Coupled CH₃ and CD₃ tops in 1-methylthymine

In 1-methylthymine (SMILES Cc1cn(C)c(=O)[nH]c1=O), top 1 is a CH₃ on N and top 2 a CD₃ on C. Let φᵢ be top i's angle from the potential's minimum, right-handed about the bond that points out to it. With pᵢ = −i∂/∂φᵢ, yᵢ = 1 − cos 3φᵢ and sᵢ = sin 3φᵢ, the model on the torus is, in cm⁻¹,

H = 5.29p₁² + 2.71p₂² − 0.1p₁p₂ + 47y₁ + 260y₂ − 3s₁s₂.

The potential was fitted to MP2/def2-TZVP energies of relaxed structures (rms error 3 cm⁻¹), and the kinetic terms come from the moments of inertia; the rounded numbers define H. Each pᵢ is conserved modulo 3. Let E(σ₁,σ₂) be the lowest level with pᵢ ≡ σᵢ, and bound E(0,0), E(1,0), E(0,1), E(1,1) and E(1,−1) well enough to order them. All claims are about this model, not about experiment.

Bounds, including derived ones and the separated tops' levels, are rounded outwards (lower ones down, upper ones up), unless marked ≈. The percentage comes from the printed numbers.

First separate the tops, using −0.1p₁p₂ ≥ −0.05(p₁² + p₂²) and −3s₁s₂ ≥ −1.5(s₁² + s₂²). Then H ≥ h₁ + h₂, with h₁ = 5.24p₁² + 47y₁ − 1.5s₁² and h₂ = 2.66p₂² + 260y₂ − 1.5s₂². Plane waves with a bounded tail give their two lowest levels from below: h₁ has 28.631 and 89.213 for σ = 0, and 29.717 and 76.649 for σ = ±1; h₂ has 53.973 and 158.735 for σ = 0, and 53.973 and 158.734 for σ = ±1. The sum of the two tops' lowest levels bounds a sector's lowest level. The smaller sum with one top excited, β, bounds its next level.

sector | separable bound | β
(0,0) | 82.604 | 143.186
(1,0) | 83.69 | 130.622
(0,1) | 82.604 | 143.186
(1,1) | 83.69 | 130.622
(1,−1) | 83.69 | 130.622

Against the upper bound E(0,0) ≤ 84.0913738 found below, this is 1.49 too low (1.8% of E(0,0), in 400 ms), whereas the product state closest to the last Ritz vector below gives E(0,0) ≤ 84.09219, 0.00082 higher. Switching on one coupling at a time (uncertified), −0.1p₁p₂ moves the level by −0.0012 and leaves a slack of 0.60; −3s₁s₂ moves the level by −0.0039 and leaves a slack of 0.89.

In waves with pᵢ = σᵢ + 3kᵢ, the diagonal is the kinetic energy plus 307, and the elements for a step in (p₁, p₂) are −23.5 for ±(3, 0), −130 for ±(0, 3), 0.75 for ±(3, 3) and −0.75 for ±(3, −3). Keep |kᵢ| ≤ M. The Ritz vector's mean and variance, evaluated exactly, go into Temple's inequality with β. In the table it first beats the separable bound at M = 4, where it is 84.1049 − 10.397/(143.186 − 84.1049) ≈ 83.929 for E(0,0). Differences between sectors are taken before the levels' bounds are rounded.

M | E(0,0) | E(1,0) − E(0,0) | E(0,1) − E(0,0) | E(1,1) − E(1,−1) | time
1 | [−199, 118] | [−730, 318] | [−346, 319] | [−906, 910] | –
2 | [59, 89] | [−38, 31] | [−32, 30] | [−44, 44] | 20 ms
3 | [81.2, 84.5] | [−3.1, 4.3] | [−4.0, 3.4] | [−6, 6] | 30 ms
4 | [83.92, 84.11] | [0.87, 1.28] | [−0.27, 0.19] | [−0.37, 0.37] | 50 ms
5 | [84.0868, 84.0917] | [1.097, 1.109] | [−0.009, 0.006] | [−0.012, 0.013] | 60 ms
6 | [84.091304, 84.091377] | [1.1036, 1.1039] | [−0.00015, 0.00009] | [−0.00022, 0.00022] | 100 ms
7 | [84.0913731, 84.0913738] | [1.1037, 1.1038] | [0.88×10⁻⁵, 1.12×10⁻⁵] | [−2.3×10⁻⁶, 2.2×10⁻⁶] | 100 ms
8 | [84.0913737, 84.0913738] | [1.1037, 1.1038] | [1.0486×10⁻⁵, 1.0501×10⁻⁵] | [−7.7×10⁻⁸, −4.8×10⁻⁸] | 200 ms
9 | [84.0913737, 84.0913738] | [1.1037, 1.1038] | [1.0497×10⁻⁵, 1.0498×10⁻⁵] | [−6.300×10⁻⁸, −6.287×10⁻⁸] | 400 ms
10 | [84.0913737, 84.0913738] | [1.1037, 1.1038] | [1.0497×10⁻⁵, 1.0498×10⁻⁵] | [−6.2936×10⁻⁸, −6.2935×10⁻⁸] | 300 ms

The sign of E(1,0) − E(0,0) is fixed at M = 4, the sign of E(0,1) − E(0,0) is fixed at M = 7 and the sign of E(1,1) − E(1,−1) is fixed at M = 8. The last row's bounds also put E(1,0) − E(0,1) in [1.1037, 1.1038] and E(1,1) − E(1,0) in [1.0463×10⁻⁵, 1.0464×10⁻⁵], so the order in 1-methylthymine is E(0,0) < E(0,1) < E(1,0) < E(1,1) < E(1,−1). The splitting E(1,0) − E(0,0) is 33.088 to 33.092 GHz. For independent tops the splittings would add; here the mean of E(1,±1) departs from that by an amount in [−1.83×10⁻⁹, −1.82×10⁻⁹]. Alone, and uncertified, −0.1p₁p₂ would make E(1,1) − E(1,−1) equal to −6.3×10⁻⁸, and −3s₁s₂ to 1.2×10⁻¹².

Gaps and ratios use the printed bounds unless stated. Intermediate decimals and uncertified values are each rounded from full precision. The conclusions use the row M = 10.